An exciton in an anisotropic sheet

The reduced masses along x and y are 1 and 5. In effective atomic units H = ½p_x² + 0.1p_y² − 1/r. Enclose E, the second level with odd parity under x → −x and even parity under y → −y, in the 2D continuum.

Bounds are rounded outwards (lower ones down, upper ones up), and each ε up to which W ≥ 0 is proved is rounded down. Gaps and percentages come from the printed numbers.

Lowering every inverse mass to 0.2 leaves a Coulomb level with n = 5/2, so E ≥ −1/(2·0.2·2.5²) ≥ −0.4000.

To prove E ≥ ε, show that H − ε has at most one negative eigenvalue. For a share t of the kinetic energy, write H − ε = [t(p² + λ²)/2 − 1/r] + W. The bracket is diagonal in the Sturmians, which are Coulomb functions with the common exponent λ and ⟨1/r⟩ = 1. Its entries are tλn − 1, with n = radial nodes + |m| + ½, so only the first few are negative. W is a sum of squares ‖Xψ‖². Projecting each Xψ on a few Sturmians can only lower it, and leaves a finite matrix (Bazley–Fox).

Take t = 0.2, λ = 1.2 and ε = −0.1441, so that W = 0.4p_x² + 0.0001. Drop the last term, which is positive. Let c₁ to c₉ be ψ's coefficients on (n, abs(m)) = (3/2, 1), (5/2, 1), (7/2, 1), (7/2, 3), (9/2, 1), (9/2, 3), (11/2, 1), (11/2, 3), (11/2, 5). The bracket is nonnegative on all others, and on these it gives
  −0.64c₁² − 0.4c₂² − 0.16c₃² − 0.16c₄² + 0.08c₅² + 0.08c₆² + 0.32c₇² + 0.32c₈² + 0.32c₉².
Projected on n ≤ 9/2, the term in p_x² adds
  0.5349(c₁ + (25√3/78)c₂ − (7√6/312)c₃ − 0.4966c₄ − (3√10/104)c₅ − (3√70/104)c₆ − (√15/78)c₇ − (√70/78)c₈)²
  + 0.6923(c₂ + (9√2/20)c₃ + (√30/100)c₄ − (3√30/100)c₅ − 0.4347c₆ − (√5/25)c₇ − (√210/75)c₈)²
  + 0.8100(c₃ + (√15/45)c₄ + (7√15/45)c₅ + (√105/135)c₆ − (2√10/45)c₇ − 0.3036c₈)²
  + 0.6533(c₄ + (3√7/49)c₆ − (2√7/49)c₈ − (6√35/49)c₉)²
  + 0.8400(c₅ + (√7/21)c₆ + (√6/3)c₇ + (2√7/21)c₈)²
  + 0.3429(c₆ + (1/2)c₈ + (√5/10)c₉)²
  + 0.2400(c₇)²
  + 0.2400(c₈)²
  + 0.2400(c₉)².
The sum has the diagonal −0.105, 0.457, 0.932, 0.633, 1.24, 0.620, 1.14, 0.813, 0.920. Eliminating c₉ down to c₁ gives the pivots 0.920, 0.805, 1.08, 0.547, 0.846, 0.339, 0.475, −0.035, 0.844. With only one negative pivot, E ≥ −0.1441.

Now every square is projected on n ≤ N + 1 and abs(m) ≤ max abs(m) + 1. The upper bound is Rayleigh–Ritz's on n ≤ N, with its own λ, and both are checked in interval arithmetic.
N | max abs(m) | functions | λ | t | lower | upper | gap/binding | seconds, given λ
5/2 | 2 | 2 | 1.2 | 0.19 | −0.153 | −0.100 | 0.43 | 0.02
7/2 | 3 | 4 | 1.2 | 0.19 | −0.137 | −0.107 | 0.24 | 0.03
11/2 | 5 | 9 | 1.2 | 0.17 | −0.1276 | −0.1204 | 0.058 | 0.03
15/2 | 7 | 16 | 1.2 | 0.17 | −0.12510 | −0.12348 | 0.013 | 0.03
21/2 | 10 | 30 | 1.2 | 0.17 | −0.12455 | −0.12434 | 0.0017 | 0.04
29/2 | 11 | 54 | 1.5 | 0.11 | −0.124462 | −0.124436 | 2.1e-4 | 0.04
41/2 | 13 | 98 | 2 | 0.062 | −0.1244512 | −0.1244478 | 2.7e-5 | 0.05
57/2 | 16 | 168 | 2 | 0.062 | −0.12444967 | −0.12444925 | 3.4e-6 | 0.08
81/2 | 20 | 310 | 3 | 0.027 | −0.124449440 | −0.124449420 | 1.6e-7 | 0.2
The binding energy obeys 0.124449420 ≤ −E ≤ 0.124449440, and relative gaps use its lower end. The earlier lower bounds fall short of the best upper one by 221% (heaviest mass) and 16% (the worked projection).

At N = 41/2 and ε = −0.1244512, W = 0.469p_x² + 0.069p_y² + 0.0004512. Without the term in p_x², the bound is −0.97; without p_y², the bound is −0.179.

Keeping only the lowest angular momenta, at N = 41/2 and the same λ, with t searched afresh:
max abs(m) | its weight in ψ at N = 81/2 (uncertified) | lower | upper
1 | 0.8159 | −0.183 | −0.099
3 | 0.1423 | −0.137 | −0.1165
5 | 0.0350 | −0.1266 | −0.1225
7 | 0.0059 | −0.12476 | −0.12411
9 | 8.4e-4 | −0.124492 | −0.124397

At N = 41/2 and λ = 2, a small t leaves more Sturmians with tλn < 1, and a large t makes W ≥ 0 fail sooner:
t | 1/(tλ) | W ≥ 0 is proved up to ε = | lower
0.006 | 83.3 | −0.0120 | none found
0.02 | 25.0 | −0.0400 | none found
0.03 | 16.7 | −0.0600 | −0.1244521
0.062 | 8.06 | −0.1240 | −0.1244512
0.12 | 4.17 | −0.2400 | −0.241

The best Ritz function's moments (uncertified) are ⟨1/r⟩ ≈ 0.249, ⟨x²⟩ ≈ 26.9, ⟨y²⟩ ≈ 8.68, ⟨p_x²⟩ ≈ 0.172 and ⟨p_y²⟩ ≈ 0.382.

Other levels, bounded the same way:
sector | level | lower | upper | level − E ≥ | ≤
even in x, even in y | 1 | −4.2011 | −4.1981 | −4.0767 | −4.0736
even in x, odd in y | 1 | −0.68359 | −0.68358 | −0.55915 | −0.55913
odd in x, odd in y | 1 | −0.15855 | −0.15854 | −0.03411 | −0.03409
odd in x, even in y | 1 | −0.30861 | −0.30859 | −0.18417 | −0.18414

Varying the mass along y:
mass along y | binding at least | at most
1.5 | 0.08862 | 0.08863
3.5 | 0.11177 | 0.11179
5 | 0.12444 | 0.12445
7 | 0.13811 | 0.13812